The octupole polarizability of a harmonic well with a Lorentzian bump, in two dimensions

One particle moves in the 2D continuum with H = −½∇² + V and V = r²/2 + 10/(r² + 4). The positive function ψ = (1 + r²/4) exp(−r²/2) solves Hψ = Eψ with E = 3, and so is the ground state. For W = r³ cos 3φ, bound α = 2⟨Wψ|(H − E)⁻¹|Wψ⟩/⟨ψ|ψ⟩ from both sides, using only averages in ψ. Bounds are rounded outwards. Widths are taken from the printed bounds; other table entries, intermediate steps and diagnostics use unrounded values.

As an exception, percentages come from the printed numbers.

The density ψ² has ⟨r⁴⟩ = 4, ⟨r⁶⟩ = 204/13 and ⟨r⁸⟩ = 1032/13. With u = rψ′/ψ, ⟨u²r⁴⟩ = 648/13, ⟨u²r⁶⟩ = 4200/13 and ⟨u²r⁸⟩ = 31680/13, and by parts ⟨2urᵏ⟩ = −(k + 2)⟨rᵏ⟩. The angular factor Y = cos 3φ has mean square 1/2, and −r²∇²Y = 9Y.

For a trial response Fψ, the energy above E is ½⟨|∇F|²⟩, so Hylleraas's principle reads α ≥ ⟨4FW − |∇F|²⟩. With F = f(r)Y this is (1/2)⟨4fr³ − f′² − 9f²/r²⟩. The best multiple of r³ gives Kirkwood's α ≥ (1/2)×(408/13)²/72 = 1156/169 ≈ 6.840. Adding r⁵ gives the matrix [72, 4896/13; 4896/13, 35088/13] and source v = (408/13, 2064/13), so f = 215r³/453 − 19r⁵/2567 and α ≥ (1/2)×(457864/33371) = 228932/33371 ≈ 6.8602.

From above, take any flow J that carries the induced charge, −∇·(ψ²J) = 2ψ²W. Then ⟨4FW − |∇F|²⟩ = ⟨|J|² − |J − ∇F|²⟩, so α ≤ ⟨|J|²⟩ (Thomson's principle), with no need for a gap. For J = aY r̂ + br∇Y, any a(r) fixes 9b = 2r⁴ + ra′ + (1 + 2u)a, and α ≤ (1/2)⟨a² + 9b²⟩. A purely angular flow gives α ≤ (2/9)⟨r⁸⟩ = 688/39 ≈ 17.65. For a = cr², the bound is (1/18)[4128/13 − 2×(2040/13)c + Bc²], with B = 4×(648/13) − 18×4 = 1656/13. At c = 85/69 it is α ≤ 18572/2691 ≈ 6.902. Two terms have B = [1656/13, 8640/13; 8640/13, 58608/13] and the source 5v, so a = 8795r²/6483 − 155r⁴/6483 and α ≤ 192956/28093 ≈ 6.8685.

With n terms on each side (powers 3, 5, 7, 9, … in f, and one lower in a):
n | ms | α ≥ | α ≤ | width/α
1 | 1 | 6.840 | 6.902 | 0.90%
2 | 5 | 6.8602 | 6.8685 | 0.12%
3 | 10 | 6.8622 | 6.8638 | 0.023%
4 | 15 | 6.86248 | 6.86282 | 0.0050%
6 | 37 | 6.862543 | 6.862566 | 0.00034%
8 | 71 | 6.8625458 | 6.8625481 | 3.4×10⁻⁵%
12 | 210 | 6.862546118 | 6.862546153 | 5.1×10⁻⁷%

Before rounding, the width is exactly ⟨|J − ∇F|²⟩. The flow accounts for 64% of it at n = 1 and 72% at n = 2. Kirkwood's value, 1156/169, is 0.33% too low. Read backwards with the last row, Unsöld's α ≤ 2⟨W²⟩/Δ limits the gap Δ from E to this channel's spectrum to at most 2.287.